Order of two Bloch levels at Γ in a rhombohedral lattice with space group R3̄c

A particle in the infinite continuum has H = −∇² + V, with

V = 0.3 C₁ − 0.1 C₂
C₁ = cos(x − 2z) + cos(y + 2z) + cos(x − y + 2z)
C₂ = cos(3x − 2y − z) − cos(3x − y + z) − cos(2x − 3y − z) + cos(2x + y + z) + cos(x − 3y + z) − cos(x + 2y − z)

The coordinates are the phases bᵢ·r of the conventional cell's reciprocal basis, so ∇² = ∂x² + ∂x∂y + ∂y² + 0.75∂z², with energies in units of ħ²b₁²/2m. Reciprocal vectors G = (h, j, l) have integer entries with j + l − h divisible by 3, and |G|² = h² + hj + j² + 0.75l².

At Bloch vector k = (0, 0, 0), sector A is odd under (x, y, z) → (−x + y, y, z + π) and (−x, −x + y, −z + π). Sector B is even under (−x + y, y, z + π), and odd under (−x, −y, −z). Bound their lowest levels, E_A and E_B, and Δ = E_B − E_A.

Bounds are rounded outwards (lower ones down, upper ones up), and each term in a sum's upper bound is rounded up. Percentages and bounds on Δ come from the printed numbers.

Term by term V ≥ −(0.3×3 + 0.1×6) = −1.5, and subdividing the cell proves V ≥ v = −0.947.

Sector A has symmetrized waves of kinetic energy 1.75, 4.75, 6.75, …, of which six are needed.

function | kinetic energy t | mean square
f₁ = cos(x + z) + cos(y − z) + cos(x − y − z) | 1.75 | 3/2
f₂ = cos(2x − z) + cos(2y + z) + cos(2x − 2y + z) | 4.75 | 3/2
f₃ = cos 3z | 6.75 | 1/2
f₄ = [cos(2x − y) + cos(x − 2y) + cos(x + y)] cos 3z | 9.75 | 3/4
f₅ = cos(3x − 2y + 2z) − cos(3x − y − 2z) − cos(2x − 3y + 2z) + cos(2x + y − 2z) + cos(x − 3y − 2z) − cos(x + 2y + 2z) | 10 | 3
f₆ = cos(4x − 3y − 2z) − cos(4x − y + 2z) − cos(3x − 4y − 2z) + cos(3x + y + 2z) + cos(x − 4y + 2z) − cos(x + 3y − 2z) | 16 | 3

C₁f₁ = f₁ + (1/2) f₂ + (3/2) f₃ + f₄
C₂f₁ = −(1/2) f₅ + (1/2) f₆
Vf₁ = 0.3 f₁ + 0.15 f₂ + 0.45 f₃ + 0.3 f₄ + 0.05 f₅ − 0.05 f₆

So f₁ has energy θ = 1.75 + 0.3 = 2.05, and squared couplings (after normalization) w₂ = 0.15² = 0.0225, w₃ = 0.45²/3 = 0.0675, w₄ = 0.3²/2 = 0.045, w₅ = 0.05²×2 = 0.005 and w₆ = 0.05²×2 = 0.005. Orthogonal to f₁, H ≥ t + v ≥ 4.75 − 0.947 = 3.803. By the Schur complement, any E below 3.803 with Σ w/(t + v − E) ≤ θ − E is a lower bound. At E = 2.011 the sum is 0.0225/1.792 + 0.0675/3.792 + 0.045/6.792 + 0.005/7.042 + 0.005/13.042 ≤ 0.0126 + 0.0179 + 0.0067 + 0.0008 + 0.0004 = 0.0384, and θ − E = 0.039, so E_A ≥ 2.011. Temple's inequality, with variance Σw = 0.145 and the second level at least 3.803, gives 2.05 − 0.145/1.753 ≥ 1.967. V averages 0 in f₃, so f₁ + u f₃ has energy (2.05 + 0.3 u + 2.25 u²)/(1 + (1/3) u²), and u = −0.095 gives E_A ≤ 2.036.

Sector B starts at t = 1.75, 3, 4, …, of which 14 are needed.

function | t | mean square
g₁ = sin(x + z) + sin(x − y − z) | 1.75 | 1
g₂ = sin(x − 2y) − sin(x + y) | 3 | 1
g₃ = sin(2x − z) + sin(2x − 2y + z) | 4.75 | 1
g₄ = sin(2x + 2z) − sin(2x − 2y − 2z) | 7 | 1
g₅ = sin(2y − 2z) | 7 | 1/2
g₆ = sin 3x − sin(3x − 3y) | 9 | 1
g₇ = sin 3y | 9 | 1/2
g₈ = sin(2x − y) cos 3z | 9.75 | 1/4
g₉ = sin(x − 2y − 3z) + sin(x + y + 3z) | 9.75 | 1
g₁₀ = sin(2x − 3y + 2z) − sin(2x + y − 2z) | 10 | 1
g₁₁ = sin(x − 3y − 2z) − sin(x + 2y + 2z) | 10 | 1
g₁₂ = sin(2x − 4y) − sin(2x + 2y) | 12 | 1
g₁₃ = sin(4x − 3y − 2z) − sin(4x − y + 2z) | 16 | 1
g₁₄ = sin(3x − 4y − 2z) − sin(3x + y + 2z) | 16 | 1

C₁g₁ = (1/2) g₁ + (1/2) g₃ + g₈ + (1/2) g₉
C₂g₁ = (1/2) g₂ + (1/2) g₄ + g₅ + (1/2) g₆ + g₇ + (1/2) g₁₀ + (1/2) g₁₁ + (1/2) g₁₂ + (1/2) g₁₃ − (1/2) g₁₄
Vg₁ = 0.15 g₁ − 0.05 g₂ + 0.15 g₃ − 0.05 g₄ − 0.1 g₅ − 0.05 g₆ − 0.1 g₇ + 0.3 g₈ + 0.15 g₉ − 0.05 g₁₀ − 0.05 g₁₁ − 0.05 g₁₂ − 0.05 g₁₃ + 0.05 g₁₄

Here θ = 1.75 + 0.15 = 1.9, and w₂ = 0.05² = 0.0025, w₃ = 0.15² = 0.0225, w₄ = 0.05² = 0.0025, w₅ = 0.1²/2 = 0.005, w₆ = 0.05² = 0.0025, w₇ = 0.1²/2 = 0.005, w₈ = 0.3²/4 = 0.0225, w₉ = 0.15² = 0.0225, w₁₀ = 0.05² = 0.0025, w₁₁ = 0.05² = 0.0025, w₁₂ = 0.05² = 0.0025, w₁₃ = 0.05² = 0.0025 and w₁₄ = 0.05² = 0.0025. E must stay below 3 − 0.947 = 2.053. At E = 1.864 the sum is 0.0025/0.189 + 0.0225/1.939 + 0.0075/4.189 + 0.0075/6.189 + 0.045/6.939 + 0.005/7.189 + 0.0025/9.189 + 0.005/13.189 ≤ 0.0133 + 0.0117 + 0.0018 + 0.0013 + 0.0065 + 0.0007 + 0.0003 + 0.0004 = 0.0360, and θ − E = 0.036, so E_B ≥ 1.864. Temple's inequality, with variance Σw = 0.0975, gives 1.9 − 0.0975/0.153 ≥ 1.262. V averages 0 in g₃, so g₁ + u g₃ has energy (1.9 + 0.3 u + 4.75 u²)/(1 + u²), and u = −0.052 gives E_B ≤ 1.893.

So far −0.172 ≤ Δ ≤ −0.118, which already puts B lower. Now let P project on a sector's n functions of least kinetic energy, listed above or not. Ritz's upper bound ignores the rest. Schur's lower bound keeps the couplings to them, but lowers V to −0.947 among them. Aronszajn's lowers W = V + 0.947 ≥ 0 to WP(PWP)⁻¹PW, and also bounds the second level, which Temple's inequality needs.

sector | n | Ritz (upper) | Schur | Aronszajn | Temple | (upper − best lower)/splitting | time
A | 1 | 2.050 | 2.011 | 2.013 | 1.968 | 26% | 3 ms
A | 3 | 2.0275 | 2.0202 | 2.0202 | 2.0081 | 5.2% | 4 ms
A | 7 | 2.02151 | 2.02103 | 2.02103 | 2.01918 | 0.34% | 4 ms
A | 16 | 2.0210662 | 2.0210630 | 2.0210630 | 2.0210421 | 0.0023% | 4 ms
A | 37 | 2.02106322 | 2.02106320 | 2.02106320 | 2.02106310 | 1.4×10⁻⁵% | 6 ms
B | 1 | 1.900 | 1.864 | 1.865 | 1.318 | 25% | 3 ms
B | 4 | 1.898 | 1.873 | 1.874 | 1.800 | 17% | 5 ms
B | 10 | 1.8873 | 1.8785 | 1.8786 | 1.8262 | 6.1% | 5 ms
B | 24 | 1.87995 | 1.87950 | 1.87951 | 1.87429 | 0.31% | 7 ms
B | 54 | 1.8795388 | 1.8795376 | 1.8795376 | 1.8795119 | 0.00085% | 14 ms

Hence −0.14152562 ≤ Δ ≤ −0.14152440, and B is lower. Among all the levels at this k (uncertified), E_A is band 7 and E_B is shared by bands 5 and 6.

First-order perturbation theory gives Δ = −0.15. Second order gives 2.05 − 0.0225/3 − 0.0675/5 − 0.045/8 − 0.005/8.25 − 0.005/14.25 ≈ 2.02242 for A, which is provably too high, by about 0.96% of |Δ|. For B it gives 1.9 − 0.0025/1.25 − 0.0225/3 − 0.0075/5.25 − 0.0075/7.25 − 0.045/8 − 0.005/8.25 − 0.0025/10.25 − 0.005/14.25 ≈ 1.88121, which is provably too high, by about 1.2% of |Δ|.

Against E_B ≈ 1.879538, at n = 10 the Ritz value, 1.887211, is 0.007673 too high and the Schur bound, 1.878568, is 0.000970 too low. The omitted part of the state has mean kinetic energy 9.9 and mean potential −0.06 (uncertified), where the bound assumes −0.947. Giving every omitted function the least of their kinetic energies, 9, makes the Schur bound 1.877133, which multiplies its error by 2.5. Using the floor −1.5 instead makes the Schur bound 1.877829, which multiplies its error by 1.8.